Anticommutation bounds for the XY model in a field on a square bipyramid

With Pauli matrices X, Y, Z on 6 sites, H is the sum of
3XᵢXⱼ − YᵢYⱼ on i–j = 1–2, 1–4, 1–5, 1–6, 2–3, 2–5, 2–6, 3–4, 3–5, 3–6, 4–5, 4–6
−2Zᵢ on every site
Bound its lowest eigenvalue E₀.

Bounds, including those on the stars' eigenvalues, are rounded outwards (lower ones down, upper ones up). Percentages come from the printed bounds.

The 30 terms alone give E₀ ≥ −12×3 − 12×1 − 6×2 = −60. If strings P anticommute in pairs, (Σ cP)² = Σ c². Split H into such groups, and add up their minima:
  3X₁X₂ − Y₂Y₅ − 2Z₂ ≥ −√14
  −Y₁Y₂ + 3X₁X₅ − 2Z₁ ≥ −√14
  3X₁X₄ − Y₄Y₅ ≥ −√10
  −Y₁Y₄ + 3X₄X₆ − 2Z₄ ≥ −√14
  −Y₁Y₅ + 3X₂X₅ − 2Z₅ ≥ −√14
  3X₁X₆ − Y₂Y₆ − 2Z₆ ≥ −√14
  −Y₁Y₆ + 3X₃X₆ ≥ −√10
  3X₂X₃ − Y₃Y₆ − 2Z₃ ≥ −√14
  −Y₂Y₃ + 3X₃X₄ ≥ −√10
  3X₂X₆ − Y₄Y₆ ≥ −√10
  −Y₃Y₄ + 3X₃X₅ ≥ −√10
  −Y₃Y₅ + 3X₄X₅ ≥ −√10
So E₀ ≥ −6×√14 − 6×√10 ≥ −41.424.

Halving some terms between two groups does better:
  3X₁X₂ − Y₁Y₅ − Z₁ ≥ −√11
  −Y₁Y₂ + 3X₁X₄ − Z₁ ≥ −√11
  −Y₁Y₄ + 3X₄X₆ − Z₄ ≥ −√11
  3X₁X₅ − Y₃Y₅ − Z₅ ≥ −√11
  3X₁X₆ − Y₄Y₆ − Z₆ ≥ −√11
  −Y₁Y₆ + 3X₃X₆ − Z₆ ≥ −√11
  3X₂X₃ − Y₃Y₄ − Z₃ ≥ −√11
  −Y₂Y₃ + 3X₂X₆ − Z₂ ≥ −√11
  3X₂X₅ − Y₂Y₆ − Z₂ ≥ −√11
  −Y₂Y₅ + 3X₄X₅ − Z₅ ≥ −√11
  3X₃X₄ − Y₄Y₅ − Z₄ ≥ −√11
  3X₃X₅ − Y₃Y₆ − Z₃ ≥ −√11
So E₀ ≥ −12×√11 ≥ −39.800.

Or split H into stars, each with the field on a site and half of each of its bonds. Their lowest eigenvalues are at least −6.432 for {1…6}, so E₀ ≥ −38.592.

From above, take a stabilizer state with Z₅ = Z₆ = +1 and X₁X₂ = X₁X₄ = X₂X₃ = −1. Then X₃X₄ = X₁X₂·X₁X₄·X₂X₃ = −1. The other 24 terms average 0, as each anticommutes with one of these (Y₁Y₂ with X₁X₄, Y₁Y₄ with X₁X₂, X₁X₅ with Z₅, Y₁Y₅ with Z₅, X₁X₆ with Z₆, Y₁Y₆ with Z₆, Y₂Y₃ with X₁X₂, X₂X₅ with Z₅, …). So E₀ ≤ −4×3 − 2×2 = −16.

Diagonalization certifies −23.21786 ≤ E₀ ≤ −23.21785. Relative to that upper bound, the groups are 71% off, the stars 66% and the stabilizer state 31%. A moment bound minimizes ⟨H⟩ requiring only ⟨O†O⟩ ≥ 0, for O in the span of 1 and:
  the 18 single Paulis (7 moments after symmetry): E₀ ≥ −30.001, 29% off
  the 30 terms, knowing only which anticommute (Lovász): E₀ ≥ −39.800, 71% off
  the terms, with their true products (17 moments): E₀ ≥ −24.619, 6.0% off
  + all strings on a site or bond (36 moments): E₀ ≥ −23.2196, 0.0075% off
  + products of touching terms (47 moments, 0.3 s): E₀ ≥ −23.21786, <0.001% off
  + products of any two terms (67 moments, 3 s): E₀ ≥ −23.21786, <0.001% off

Uncertified means of each type of term:
term | Lovász | last relaxation | a ground state
XX | −0.905 | −0.276 | −0.276
YY | 0.302 | 0.477 | 0.477
Z | 0.302 | 0.630 | 0.630